Conditions for an energy difference from 2-RDM bounds: 8 electrons in 7 orbitals of aminocarbene with its N–C–H3 angle at 100°

Aminocarbene (CH₃N, SMILES [CH]N), with its N–C–H3 angle set to 100°. Bond lengths in Å: C–N 1.29; N–H4 1.03; N–H5 1.01. We keep 8 electrons in 7 atom-centred combinations of RHF/def2-SVP orbitals, and freeze the other 8. They are 1 = sp(N→H4), 2 = s(H4), 3 = sp(N→H5), 4 = s(H5), 5 = p(C), 6 = p(N), 7 = sp(C).

H = Σ h_pq E_pq + ½ Σ (pq|rs)(E_pq E_rs − δ_qr E_ps), where E_pq = a_p†a_q + b_p†b_q, and a and b annihilate up and down electrons. Our bounds are for this finite model, defined by these rounded integrals, with h_pq = h_qp, (pq|rs) = (qp|rs) = (rs|pq) and all others zero. Repulsion integrals under 5 were replaced by their mean field. All energies are in millihartree.
h11 = −4194, h22 = −2782, h33 = −4210, h44 = −2833, h55 = −2748, h66 = −3851, h77 = −2726, h12 = −394, h13 = −92, h14 = −97, h17 = 39, h23 = −115, h24 = −36, h27 = 5, h34 = −412, h37 = −25, h47 = 18, h56 = −84
(11|11) = 958, (11|22) = 531, (11|33) = 748, (11|44) = 396, (11|55) = 327, (11|66) = 702, (11|77) = 283, (22|22) = 783, (22|33) = 398, (22|44) = 271, (22|55) = 232, (22|66) = 402, (22|77) = 202, (33|33) = 955, (33|44) = 533, (33|55) = 330, (33|66) = 701, (33|77) = 296, (44|44) = 784, (44|55) = 242, (44|66) = 404, (44|77) = 235, (55|55) = 622, (55|66) = 348, (55|77) = 542, (66|66) = 698, (66|77) = 299, (77|77) = 636
(12|12) = 18, (13|13) = 69, (14|14) = 7, (16|16) = 71, (23|23) = 6, (26|26) = 6, (34|34) = 19, (36|36) = 69, (46|46) = 6, (56|56) = 6, (57|57) = 72
(11|13) = 20, (11|14) = 30, (11|17) = 21, (11|23) = 9, (11|24) = −6, (11|27) = −10, (11|34) = −28, (11|47) = −5, (11|56) = −20, (22|12) = 33, (22|13) = 17, (22|14) = 16, (22|17) = 8, (22|23) = −18, (22|24) = −8, (22|27) = −14, (22|34) = −5, (22|37) = 5, (33|12) = −26, (33|13) = 25, (33|14) = 9, (33|17) = 16, (33|23) = 26, (33|24) = −7, (33|27) = −8, (33|37) = −15, (33|47) = −7, (33|56) = −20, (44|12) = −6, (44|13) = 17, (44|14) = −22, (44|23) = 15, (44|24) = −10, (44|34) = 36, (44|37) = −8, (44|47) = −15, (55|12) = −5, (55|13) = −26, (55|14) = 8, (55|23) = 7, (55|56) = −10, (66|12) = −12, (66|14) = 17, (66|17) = 9, (66|23) = 16, (66|24) = −5, (66|27) = −7, (66|34) = −13, (66|56) = −12, (77|12) = −5, (77|13) = −23, (77|23) = 8, (77|47) = 7, (77|56) = −15
(12|13) = 6, (13|14) = −8, (13|17) = 5, (13|23) = −7, (13|34) = 6, (13|56) = −5, (15|16) = −7, (15|36) = −5, (16|35) = −5, (16|36) = 30, (35|36) = −6, (36|57) = 6, (57|67) = −7

Let Δ be the energy of the lowest doublet with 7 electrons less that of the lowest singlet with 8, which is an ionization energy within these orbitals. The difference of two lower bounds only estimates Δ. A rigorous window takes each lower bound against the other state's upper bound, so its width is the sum of the two gaps. Which conditions narrow it? The variational 2-RDM (two-electron reduced density matrix) lower bound, or bootstrap, is a semidefinite program. Its unknowns are the one- and two-body moments (expectation values), and it minimizes ⟨H⟩ under conditions that the true state meets. The moments that it finds, the minimizer, need not be those of any state. They can be taken real, and averaged over spin rotations and the changes of orbitals' signs that leave H unchanged. For an open shell, averaging over rotations makes the program smaller but the bound weaker. We start with the sum rules ⟨N⟩ = 8, ⟨E_pq N⟩ = 8⟨E_pq⟩ and ⟨S²⟩ = 0 for the singlet, or ⟨N⟩ = 7, ⟨E_pq N⟩ = 7⟨E_pq⟩ and ⟨S²⟩ = ¾ for the doublet, and with ⟨O†O⟩ ≥ 0 for every O that removes two electrons (the P condition), adds two (Q) or moves one (G). At each step we try further conditions, going on to larger ones, up to a limit, if none gains much. We shortlist them by their results, and from that list keep for both states the cheapest that narrows the window at least three quarters as much as the best. Where a cost differs between the states we give the larger.

For orbital 1, say, α1 = a1†a1, β1 = b1†b1, α1′ = 1 − α1, n1 = E11, m1 = 2 − n1, q1 = n1 − 1, S1 is its spin, and z1 and s1 project on zero and single occupation. Numbers are computed in floating point unless they are called proved. Proved bounds are rounded outwards. Unproved energies and gains can be off by 1 in their last digit, as we round them so that they add up. Working uses the printed numbers, an expectation value given without working uses the unrounded moments, and a 0 may be a small number rounded.

The upper bounds come from trial states. Their main configurations are given as the number of electrons in each orbital, with their weights rounded down.
With 8 electrons, the lowest singlet eigenvector is at −17220.648, with 1111022 17.2%, 1111112 11.0%, 1120022 10.1%, 2011022 9.7%, 1120112 8.3%, 2011112 7.8%.
With 7 electrons, the lowest doublet eigenvector is at −16874.796, with 1111111 16.4%, 2011111 14.4%, 1120111 14.0%, 2020111 10.2%, 1111021 7.7%, 2011021 5.6%.
They put Δ at 345.852.

Step 1. P, Q and G leave gaps of 7.499 and 14.939. So the difference of the two lower bounds has an error of −7.440, and the window on Δ has width 22.438.

We look at the singlet. We show a few of the moments, rounded, in units of 10⁻⁴. We mostly pick ones that differ a lot from the trial state's, or that a test below depends on.
moment | meaning | trial state | minimizer
m7 | holes in sp(C) | 595 | 737
s5 | p(C) singly occupied | 4111 | 4219
S3·S6 | spin correlation of sp(N→H5) and p(N) | 98 | 155
S6·S7 | spin correlation of p(N) and sp(C) | −13 | −75
E17 | an electron from sp(C) to sp(N→H4) | −1596 | −1676
E37 | an electron from sp(C) to sp(N→H5) | 475 | 533
E65m5 | an electron from p(C) to p(N), times holes in p(C) | 6709 | 6624
Against the trial state, the minimizer changes the terms of H that move no electrons by −10.31. Among the others, it saves most on moving an electron from sp(C) to sp(N→H4) (−1.57), then an electron from sp(C) to sp(N→H5) (−0.73), then an electron from sp(N→H4) to sp(N→H5) (−0.63).

To find the numbered tests, we scan thousands of simple inequalities at the minimizer, and pick a few that it breaks, favouring short ones with a large estimated gain.

Erdahl's T1 condition is ⟨O†O + OO†⟩ ≥ 0 for any sum O of products of three annihilators. The three-body terms cancel.
(1) This tests the amplitude for moving two electrons from sp(C) to p(C) and p(N) with the T1 operators u = a5b5a6, v = a5a6b6 and w = a5a7b7, writing (u,v) for ⟨u†v + vu†⟩.
(u,u) = ⟨α5β5α6 + α5′β5′α6′⟩ = ⟨½ − ½ s5 + ½ q5q6⟩ = 5000 − ½(4219) + ½(−5585) = 98
(v,v) = ⟨α5α6β6 + α5′α6′β6′⟩ = ⟨½ − ½ s6 + ½ q5q6⟩ = 5000 − ½(4164) + ½(−5585) = 125.5
(w,w) = ⟨α5α7β7 + α5′α7′β7′⟩ = ⟨½ + ½ q5 − ½ m7 + z7 − ½ q5m7⟩ = 5000 + ½(−5143) − ½(737) + 112 − ½(198) = 2073
(u,v) = ⟨b6†b5 − b6†b5α5 − b6†b5α6⟩ = ⟨−½ E65n6 + ½ E65m5⟩ = −½(6647) + ½(6624) = −11.5
(u,w) = ⟨−a6†b5†b7a7⟩ = ⟨−½ E57E67⟩ = −½(911) = −455.5
(v,w) = ⟨a6†b6†b7a7⟩ = ⟨½ E67²⟩ = ½(−278) = −139
For O = 8u + 3v + 2w, (O,O) = 64(98) + 9(125.5) + 4(2073) + 48(−11.5) + 32(−455.5) + 12(−139) = −1102.5, which is impossible. The trial state gives 677.

We look at the doublet. The unit is now 10⁻³.
moment | meaning | trial state | minimizer
q7 | excess electrons in sp(C) | 14 | 27
s7 | sp(C) singly occupied | 968 | 953
S3·S4 | spin correlation of sp(N→H5) and s(H5) | −384 | −392
S5·S6 | spin correlation of p(C) and p(N) | −464 | −478
E71 | an electron from sp(N→H4) to sp(C) | −151 | −173
Against the trial state, the minimizer changes the terms of H that move no electrons by −17.41. Among the others, it saves most on moving an electron from sp(N→H4) to sp(C) (−4.06), then an electron from sp(N→H4) to sp(N→H5) (−2.03).

(2) W = 5 S5·S6 − 3 S5·S7 vanishes unless p(C) has an unpaired electron. If only orbital 6 has one too, W ≥ −15/4, and if only 7 has, W ≥ −¾. If both have, W is ½ in the quartet and −4 or 3 in the doublets. So W ≥ −4 s5.
⟨4 s5 + 5 S5·S6 − 3 S5·S7⟩ = 4(657) + 5(−478) − 3(109) = −89, which is impossible. The trial state gives 17.3. Mixing in 89/106.3 ≈ 84% of the trial state would repair it, so alone it can close at most that much of the gap.

(3) An odd number of electrons in sp(N→H5), s(H5) and sp(C) leaves a net spin. With Y = q3 + q4 + q7 and T = S3 + S4 − S7, Y + 2Tz is odd, so its square is at least 1, and averaging over rotations gives 3Y² + 4T² ≥ 3.
⟨Y²⟩ = ⟨3 − s3 − s4 − s7 + 2 q3q4 + 2 q3q7 + 2 q4q7⟩ = 3000 − 529 − 528 − 953 + 2(−465) + 2(2) + 2(−14) = 36
⟨T²⟩ = ⟨¾ s3 + ¾ s4 + ¾ s7 + 2 S3·S4 − 2 S3·S7 − 2 S4·S7⟩ = ¾(529) + ¾(528) + ¾(953) + 2(−392) − 2(−5) − 2(9) = 715.5
⟨3Y² + 4T² − 3⟩ = 3(36) + 4(715.5) − 3000 = −30, which is impossible. The trial state gives 25.6.

T2 is like T1, but for products of a creator followed by two annihilators. Braces limit O to some orbitals. Three sets in braces give the orbitals for each of O's three factors. Doublet or quartet limits O to that spin. We can ask that a few orbitals have a positive reduced density matrix, with only the electron numbers and spins that the other orbitals can complete. Its higher moments are new unknowns, shared with any other condition on those orbitals.
A condition's cost is its number of Lagrange multipliers: one for an equation or inequality, and r(r + 1)/2 for each spin block with r rows, which makes 3724 for P, Q and G. Its gain is the rise in the bound when we add it and solve again.
To search for good orbitals for a type of condition, we estimate the gains of many choices for one state, solve with up to three of the most promising, and list the best for that state. Other candidates may just take the orbitals of a numbered test. In all we solve with 16 conditions, and list 10.
condition | cost | singlet's gain | doublet's gain | error | width
(2) alone | 1 | 0.000 | 0.772 | −6.668 | 21.666
quartet T1 on {1,2,5,6,7} | 55 | 0.056 | 0.607 | −6.889 | 21.775
density matrix of {5,6,7} | 105 | 0.157 | 3.002 | −4.595 | 19.279
density matrix of {3,4,7} | 105 | 0.061 | 0.147 | −7.354 | 22.230
(3) for every choice of orbitals | 105 | 0.000 | 0.037 | −7.403 | 22.401
(1) for every choice of orbitals | 210 | 0.078 | 0.000 | −7.518 | 22.360
T1 on {2,5,6,7} | 220 | 0.397 | 3.280 | −4.557 | 18.761
T2 on {5,6,7}†{5,7}{6,7} | 276 | 0.009 | 1.463 | −5.986 | 20.966
T1 on {2,7}{2,6,7}{1,2,5,7} | 281 | 0.266 | 3.911 | −3.795 | 18.261
T2 on {3,4,5,7}†{1,2}{1,7} | 484 | 0.268 | 0.529 | −7.179 | 21.641
We keep the density matrix of {5,6,7}, and the gaps become 7.342 and 11.937.

Step 2. The doublet has the larger gap. The unit is now 10⁻⁴.
moment | meaning | trial state | minimizer
S1·S7 | spin correlation of sp(N→H4) and sp(C) | −207 | −310
S2·S7 | spin correlation of s(H4) and sp(C) | 191 | 281
S6·S7 | spin correlation of p(N) and sp(C) | −1244 | −1409
E71 | an electron from sp(N→H4) to sp(C) | −1513 | −1776
E12E71 | electrons from s(H4) to sp(N→H4) and from sp(N→H4) to sp(C) | −1472 | −1650

The negative eigenvalues of the whole T1 matrix, over spin orbitals, add up to −2758 in those units, with most weight on products of the orbitals 126 (7%), 125 (7%), 346 (6%) and 567 (5%). Those of T2 add up to −12040, led by 6†12 (2%), 5†12 (2%), 7†12 (2%) and 5†34 (2%).

(4) This tests the amplitude for moving an electron from s(H4) to sp(C) with the T1 operators u = a1a2b7, v = a1a7b7 and w = a1a5b5.
(u,u) = ⟨α1α2β7 + α1′α2′β7′⟩ = ⟨¼ + ¼ q1q2 + ¼ q1q7 + ¼ q2q7 + ⅓ S1·S2 − ⅓ S1·S7 − ⅓ S2·S7⟩ = 22
(v,v) = ⟨α1α7β7 + α1′α7′β7′⟩ = ⟨½ − ½ s7 + ½ q1q7⟩ = 131
(w,w) = ⟨α1α5β5 + α1′α5′β5′⟩ = ⟨½ − ½ s5 + ½ q1q5⟩ = 1509
(u,v) = ⟨−a7†a2 + a7†a2α1 + a7†a2β7⟩ = ⟨−⅓ E72 + ½ E72n7 + ⅙ E72q1 − ⅙ E12E71⟩ = 72
(u,w) = ⟨a2†b7†b5a5⟩ = ⟨½ E25E75⟩ = 52
(v,w) = ⟨a7†b7†b5a5⟩ = ⟨½ E75²⟩ = −39
For O = 19u − 9v − w, (O,O) = 361(22) + 81(131) + 1509 − 342(72) − 38(52) + 18(−39) = −7240, which is impossible. The trial state gives 6234.

T2′ extends T2 by letting each of its two squares add its own single annihilators, on any of the same orbitals, to O.
We solve with 33 conditions, and list 11. From a long list like this one we also drop some at random, but never the best of all for that state.
condition | cost | singlet's gain | doublet's gain | error | width
(4) with any coefficients | 6 | 0.000 | 0.117 | −4.478 | 19.162
T1 on {1}{5,7}{2,5,7} | 42 | 0.000 | 0.167 | −4.428 | 19.112
T1 on {1,2,6,7} | 220 | 0.352 | 0.641 | −4.306 | 18.286
T1 on {6}{2,3,7}{1,2,3,4,7} | 276 | 0.924 | 1.924 | −3.595 | 16.431
T2 on {2,3,4,7}†{3,6}{4,6} | 484 | 0.045 | 0.297 | −4.343 | 18.937
T2′ on {3,4,7}†{1,2}{2,7} | 541 | 0.270 | 0.293 | −4.572 | 18.716
T2′ on {1,2,7} | 606 | 0.193 | 0.591 | −4.197 | 18.495
T1 on {1,2,3,4,7} | 875 | 1.149 | 2.199 | −3.545 | 15.931
T2 on {2,5,6}†{1,2,6}{1,6,7} | 1074 | 0.138 | 1.105 | −3.628 | 18.036
T1 on {1,2,3,5,6,7} | 2695 | 2.320 | 4.709 | −2.206 | 12.250
T2′ on {1,2,5,7} | 2928 | 0.638 | 1.412 | −3.821 | 17.229
We keep T1 on {1,2,3,5,6,7}, and the gaps become 5.022 and 7.228.

Step 3. The doublet has the larger gap.
moment | meaning | trial state | minimizer
S3·S6 | spin correlation of sp(N→H5) and p(N) | 157 | 286
S4·S5 | spin correlation of s(H5) and p(C) | 151 | 262
S4·S7 | spin correlation of s(H5) and sp(C) | 90 | 150
E71 | an electron from sp(N→H4) to sp(C) | −1513 | −1613
E34E73 | electrons from s(H5) to sp(N→H5) and from sp(N→H5) to sp(C) | 591 | 737

(5) This tests the amplitude for moving an electron from s(H5) to sp(C) with the T1 operators u = a3a4b7, v = a3a4b4 and w = a3a7b7.
(u,u) = ⟨α3α4β7 + α3′α4′β7′⟩ = ⟨¼ + ¼ q3q4 + ¼ q3q7 + ¼ q4q7 + ⅓ S3·S4 − ⅓ S3·S7 − ⅓ S4·S7⟩ = −7, which is already impossible
(v,v) = ⟨α3α4β4 + α3′α4′β4′⟩ = ⟨½ − ½ s4 + ½ q3q4⟩ = 33
(w,w) = ⟨α3α7β7 + α3′α7′β7′⟩ = ⟨½ − ½ s7 + ½ q3q7⟩ = 182
(u,v) = ⟨−b7†b4 + b7†b4α3 + b7†b4α4⟩ = ⟨⅓ E74 − ½ E74m4 + ⅓ E74q3 + ⅙ E34E73⟩ = 12
(u,w) = ⟨−a7†a4 + a7†a4α3 + a7†a4β7⟩ = ⟨−⅓ E74 + ½ E74n7 + ⅙ E74q3 − ⅙ E34E73⟩ = −42
(v,w) = ⟨a7†b7†b4a4⟩ = ⟨½ E74²⟩ = −8
For O = 6u − v + w, (O,O) = 36(−7) + 33 + 182 − 12(12) + 12(−42) − 2(−8) = −669, which is impossible. The trial state gives 431. So alone it can close at most 669/1100 ≈ 61% of the gap.

We solve with 9 conditions, and list 6.
condition | cost | singlet's gain | doublet's gain | error | width
(5) alone | 1 | 0.000 | 0.119 | −2.087 | 12.131
quartet T1 | 630 | 0.360 | 0.892 | −1.674 | 10.998
T2′ on {2,5,6,7}†{3,4}{3,7} | 898 | 0.235 | 0.802 | −1.639 | 11.213
T1 on {1,2,3,4,6,7} | 2695 | 1.423 | 2.178 | −1.451 | 8.649
T1 on {1,3,4,5,6,7} | 2695 | 1.115 | 2.388 | −0.933 | 8.747
T2 on {3,4,5,6,7}†{3,6,7}{3,4,6,7} | 3315 | 0.642 | 1.368 | −1.480 | 10.240
We keep T1 on {1,2,3,4,6,7}, and the gaps become 3.599 and 5.050.

Step 4. The doublet has the larger gap.
moment | meaning | trial state | minimizer
S3·S4 | spin correlation of sp(N→H5) and s(H5) | −3835 | −3858
S3·S6 | spin correlation of sp(N→H5) and p(N) | 157 | 230
S4·S5 | spin correlation of s(H5) and p(C) | 151 | 230
E31 | an electron from sp(N→H4) to sp(N→H5) | −105 | −81
E71 | an electron from sp(N→H4) to sp(C) | −1513 | −1612

(6) This tests the spins and occupations of sp(N→H5), s(H5) and p(C) with the T2 operators u = E54a3, v = E53a4 and w = E46a4.
(u,u) = ⟨½ + ½ q3q4 − ½ q3q5 − ½ q4q5 − 2 S4·S5⟩ = 2160
(v,v) = ⟨½ + ½ q3q4 − ½ q3q5 − ½ q4q5 − 2 S3·S5⟩ = 3004
(w,w) = ⟨½ + ½ q4 + ½ s4 − 2 S4·S6⟩ = 6475
(u,v) = ⟨−¼ − ¼ q3q4 + ¼ q3q5 + ¼ q4q5 − S3·S4 + S3·S5 + S4·S5⟩ = 2586
(u,w) = ⟨−½ E53E64⟩ = −125
(v,w) = ⟨E53E64⟩ = 250
For O = 19u − 16v + w, (O,O) = 361(2160) + 256(3004) + 6475 − 608(2586) + 38(−125) − 32(250) = −29779, which is impossible. The trial state gives 36051.

We solve with 19 conditions, and list 10.
condition | cost | singlet's gain | doublet's gain | error | width
(6) with any coefficients | 6 | 0.000 | 0.113 | −1.338 | 8.536
T2 on {4,5}†{4}{3,6} | 46 | 0.000 | 0.128 | −1.323 | 8.521
quartet T1 | 630 | 0.076 | 0.424 | −1.103 | 8.149
T2 on {3,5,6}†{3,4}{4,6,7} | 681 | 0.007 | 0.375 | −1.083 | 8.267
T2′ on {3,5,6}†{3,4}{4,5,7} | 1066 | 0.079 | 0.355 | −1.175 | 8.215
T2 on {3,4,5,6} | 2380 | 0.265 | 0.374 | −1.342 | 8.010
T1 on {1,3,4,5,6,7} | 2695 | 0.562 | 1.168 | −0.845 | 6.919
T2′ on {3,4,5,6} | 2928 | 0.297 | 0.384 | −1.364 | 7.968
all of T1 | 6958 | 1.224 | 2.081 | −0.594 | 5.344
T2 on {2,3,4,5,6}†{3,4,5,6}{3,4,5,6,7} | 8535 | 0.476 | 0.655 | −1.272 | 7.518
We keep all of T1, and the gaps become 2.375 and 2.969.

In one more step we find no promising test that differs much from the earlier ones. We solve with 5 conditions, but the one that we would keep narrows the window by only 5%. We stop without it.

For comparison, P, Q and G would leave 2.377 and 2.969 with all of T1 at a cost of 6958, or 0.146 and 0.496 with all of T2′ at a cost of 74781.

For the member of the multiplet with Sz = S, which S₊ annihilates, instead of the average over rotations, P, Q and G alone would cost 10675 and leave an energy gap of 7.250 for the doublet.

For the conditions that we kept, the Lagrange multipliers write H as a constant plus terms with nonnegative expectation values (a sum-of-squares certificate, too long to print). Rounding them and the trial states, checking in exact arithmetic and rounding the result outwards proves −17223.023 ≤ E(singlet) ≤ −17220.648 and −16877.765 ≤ E(doublet) ≤ −16874.795.
So 342.883 ≤ Δ ≤ 348.228.